Ground-state bootstrap of two planar rotors with antiferromagnetic coupling

The angles φⱼ have period 2π, and nⱼ = −i ∂/∂φⱼ has no cut-off. H = n₁² + n₂² + V, with
  V = 6 cos(φ₁ − φ₂) − 4 cos 3φ₁ − 4 cos 3φ₂.
Bound the ground energy E₀ on both sides.

Bounds are rounded outwards (lower ones down, upper ones up). Gaps and growth factors come from the printed numbers.

The ground state is invariant under (φ₁, φ₂) → (−φ₁, −φ₂) and (φ₁, φ₂) → (φ₂, φ₁). For an angle θ, write i[H, θ] = 2κm with [θ, m] = i, and V′ = i[m, V]. The stationarity of m sin tθ is the recursion 2κt⟨m cos tθ m⟩ = ⟨V′ sin tθ⟩ − ½κt³⟨cos tθ⟩. For instance, at t = 1:
  θ = 3φ₁: κ = 9, m = (1/3)n₁, V′ = −2 sin(φ₁ − φ₂) + 4 sin 3φ₁
    ⟨m cos θ m⟩ = (4 − 9⟨cos 3φ₁⟩ − 2⟨cos(2φ₁ + φ₂)⟩ + 2⟨cos(4φ₁ − φ₂)⟩ − 4⟨cos 6φ₁⟩)/36
  θ = φ₁ − φ₂: κ = 2, m = 0.5n₁ − 0.5n₂, V′ = −6 sin(φ₁ − φ₂) + 6 sin 3φ₁ − 6 sin 3φ₂
    ⟨m cos θ m⟩ = −0.75 − 0.25⟨cos(φ₁ − φ₂)⟩ + 0.75⟨cos(2φ₁ + φ₂)⟩ + 0.75⟨cos(φ₁ + 2φ₂)⟩ + 0.75⟨cos(2φ₁ − 2φ₂)⟩ − 0.75⟨cos(4φ₁ − φ₂)⟩ − 0.75⟨cos(φ₁ − 4φ₂)⟩

For a real periodic F, H is the local energy ε = (H exp F)/exp F plus a positive form in the operators ∂ⱼ − ∂ⱼF. Take
  F = −0.8 cos(φ₁ − φ₂) + 0.3 cos 3φ₁ + 0.3 cos 3φ₂
  ∂₁F = 0.8 sin(φ₁ − φ₂) − 0.9 sin 3φ₁
  ∂₂F = −0.8 sin(φ₁ − φ₂) − 0.9 sin 3φ₂
  ε = −1.45 + 4.4 cos(φ₁ − φ₂) − 1.3 cos 3φ₁ + 0.72 cos(2φ₁ + φ₂) + 0.72 cos(φ₁ + 2φ₂) − 1.3 cos 3φ₂ + 0.64 cos(2φ₁ − 2φ₂) − 0.72 cos(4φ₁ − φ₂) − 0.72 cos(φ₁ − 4φ₂) + 0.405 cos 6φ₁ + 0.405 cos 6φ₂
A sum of squares proves ε ≥ −6.1, so E₀ ≥ −6.1.

At level L, an operator O combines products of up to L of V's exponentials, and of up to L − 1 with one nⱼ. Every state has ⟨O†O⟩ ≥ 0, and the ground state is stationary and has ⟨O†[H, O]⟩ ≥ 0 too. The least and greatest ⟨H⟩ that they allow bound E₀, by exactly checked semidefinite duals. The gap is from the lower bound to the best trial energy, relative to the energy gained from V, −E₀ ≈ 5.07.

L | operators | lower, from ⟨O†O⟩ alone | lower | upper | gap | seconds
1 | 9 | −7.44 | −6.97 | none | 0.37 | 0.1
2 | 39 | −5.114 | −5.0790 | 2.65 | 0.0017 | 0.5
3 | 105 | −5.0717 | −5.070574 | −2.17 | 3.9×10⁻⁶ | 4

Trial states give E₀ ≤ −4.45 (a product state) and E₀ ≤ −5.070554 (all |nⱼ| ≤ 15). With constraints left out at level 2:

restriction | lower | distance from the best trial energy grows by
no exponential multiplies an nⱼ | −5.169 | ×12
only multiples of one term's angle | −5.118 | ×5.6
⟨O†[H, O]⟩ ≥ 0 only at level 1, stationarity kept | −5.107 | ×4.3
no new operator uses 3φ₁ or 3φ₂ | −5.31 | ×28
no new operator uses φ₁ − φ₂ | −5.42 | ×41

The constraints bound other means too. The last two columns are uncertified.

mean of | certified at level 2, with ⟨H⟩ ≤ the trial energy | an optimum of ⟨O†O⟩ ≥ 0 at level 1 | product state
cos(φ₁ − φ₂) | [−0.729, −0.717] | −0.85 | −0.65
cos 3φ₁ | [0.328, 0.355] | 0.57 | 0.39
n₁² | [0.961, 1.043] | 1.12 | 1.29
n₁n₂ | [−0.382, −0.345] | −0.21 | 0 within 10⁻⁴

The harmonic approximation min V + ½Σω, with min V ≈ −11.637 and ω ≈ 8.20, 9.16, gives −2.957, which is provably too high.